Chiral two-photon Rabi model: which of two sectors lies lower

A doublet (σz = ±1, σ₊ = σ₋† = |↑⟩⟨↓|) couples to untruncated oscillators a and b. In units of a's quantum,
H = a†a + 0.5b†b + 0.5σz + 0.4(a²σ₊ + a†²σ₋) + 0.4(b†²σ₊ + b²σ₋).
E₁ is the lowest energy among the states that H connects to |0,1,↓⟩ (no quanta in a, one in b), and E₂ the same for |1,0,↓⟩. Enclose E₂ − E₁.

Bounds, which may include a small safety margin, are rounded outwards (lower ones down, upper ones up), and pivots are rounded down. Gaps come from the printed numbers.

First sector. a²σ₊ annihilates |0,1,↓⟩, and b†²σ₊ and a†²σ₋ alternately generate |0,1,↓⟩, |0,3,↑⟩, |2,3,↓⟩, |2,5,↑⟩, |4,5,↓⟩, …. In this chain d(n) = ⟨n|H|n⟩ and β(n) = ⟨n−1|H|n⟩², counting sites from 0.
|2j,2j+1,↓⟩: d(2j) = 2j + 0.5(2j+1) − 0.5 = 3j, β(2j) = 0.16(2j)(2j−1).
|2j,2j+3,↑⟩: d(2j+1) = 2j + 0.5(2j+3) + 0.5 = 3j + 2, β(2j+1) = 0.16(2j+3)(2j+2).
Thus d = 0, 2, 3, 5, 6, 8, 9, 11, … and β = 0, 0.96, 0.32, 3.2, 1.92, 6.72, 4.8, 11.52, ….

Second sector. a²σ₊ annihilates |1,0,↓⟩, and b†²σ₊ and a†²σ₋ alternately generate |1,0,↓⟩, |1,2,↑⟩, |3,2,↓⟩, |3,4,↑⟩, |5,4,↓⟩, ….
|2j+1,2j,↓⟩: d(2j) = (2j+1) + 0.5(2j) − 0.5 = 3j + 0.5, β(2j) = 0.16(2j+1)(2j).
|2j+1,2j+2,↑⟩: d(2j+1) = (2j+1) + 0.5(2j+2) + 0.5 = 3j + 2.5, β(2j+1) = 0.16(2j+2)(2j+1).
Thus d = 0.5, 2.5, 3.5, 5.5, 6.5, 8.5, 9.5, 11.5, … and β = 0, 0.32, 0.96, 1.92, 3.2, 4.8, 6.72, 8.96, ….

In the first sector, ψ = (50, −21, 4, −1) has Σψ² = 2958 and Σdψ² = 882 + 48 + 5 = 935, and the links subtract 2(1050√0.96 + 84√0.32 + 4√3.2) ≥ 2166.9, so ⟨H⟩ ≤ (935 − 2166.9)/2958 ≤ −0.416. For any weight q > 0, a link can lower the energy by at most qψ(n)² + (β/q)ψ(n−1)², by a completed square. So H ≥ diag R, with R(n) = d(n) − q(n) − β(n+1)/q(n+1) and q(0) = 0. In the second sector, q(2j) = 2j+1 and q(2j+1) = 2j+2 give, for n ≥ 1,
R(2j) = 3j + 0.5 − (2j+1) − 0.16(2j+1) = 0.68j − 0.66,
R(2j+1) = 3j + 2.5 − (2j+2) − 0.16(2j+2) = 0.68j + 0.18.
Beyond site 3, R(n) ≥ R(4) = 0.7 ≥ x = 0.323, so there the pivots of H − x, eliminated inwards by p(n) = d(n) − x − β(n+1)/p(n+1), are at least q(n). From q(4) = 5, rounding down:
p(3): 5.177 − 3.2/5 → 4.537
p(2): 3.177 − 1.92/4.537 → 2.753
p(1): 2.177 − 0.96/2.753 → 1.828
p(0): 0.177 − 0.32/1.828 → 0.001
All are positive, so E₂ ≥ 0.323 > −0.416 ≥ E₁.

Conversely, for E₂, ψ = (50, −15, 5, −1) has Σψ² = 2751 and Σdψ² = 1250 + 562.5 + 87.5 + 5.5 = 1905.5, and the links subtract 2(750√0.32 + 75√0.96 + 5√1.92) ≥ 1009.3, so ⟨H⟩ ≤ (1905.5 − 1009.3)/2751 ≤ 0.326. For E₁, q(2j) = 1.25(2j) and q(2j+1) = 2j+3 give
R(2j) = 3j − 1.25(2j) − 0.16(2j+2) = 0.18j − 0.32,
R(2j+1) = 3j + 2 − (2j+3) − 0.128(2j+1) = 0.744j − 1.128.
Beyond site 3, R(n) ≥ R(4) = 0.04 ≥ x = −0.419, and from q(4) = 5:
p(3): 5.419 − 1.92/5 → 5.035
p(2): 3.419 − 3.2/5.035 → 2.783
p(1): 2.419 − 0.32/2.783 → 2.304
p(0): 0.419 − 0.96/2.304 → 0.002
Hence 0.739 ≤ E₂ − E₁ ≤ 0.326 + 0.419 = 0.745.

With more digits, and the two gaps' sum relative to the splitting of about 0.742:
last site kept | E₁ | E₂ | both gaps/splitting | decided | time
1 | [−0.420, −0.399] | [0.02, 0.36] | 0.49 | yes | 7 ms
2 | [−0.4171, −0.4137] | [0.3241, 0.3288] | 0.011 | yes | 7 ms
3 | [−0.41704, −0.41675] | [0.32478, 0.32535] | 0.0012 | yes | 7 ms
4 | [−0.417008, −0.416966] | [0.324833, 0.324909] | 1.6e-4 | yes | 7 ms
5 | [−0.4170029, −0.4169996] | [0.3248475, 0.3248556] | 1.5e-5 | yes | 8 ms
So 0.741847 ≤ E₂ − E₁ ≤ 0.741859 from the last row, against 0.5 without the coupling. The last row's upper states have ⟨a†a⟩ ≈ 0.0143, ⟨b†b⟩ ≈ 1.32 and ⟨σz⟩ ≈ −0.694, against ⟨a†a⟩ ≈ 1.02, ⟨b†b⟩ ≈ 0.199 and ⟨σz⟩ ≈ −0.825 (uncertified).

With the couplings scaled by λ:
λ | E₂ − E₁
0.25 | [0.519, 0.520]
0.5 | [0.574, 0.575]
0.75 | [0.652, 0.653]
1 | [0.741, 0.742]
1.25 | [0.826, 0.827]
1.5 | [0.884, 0.885]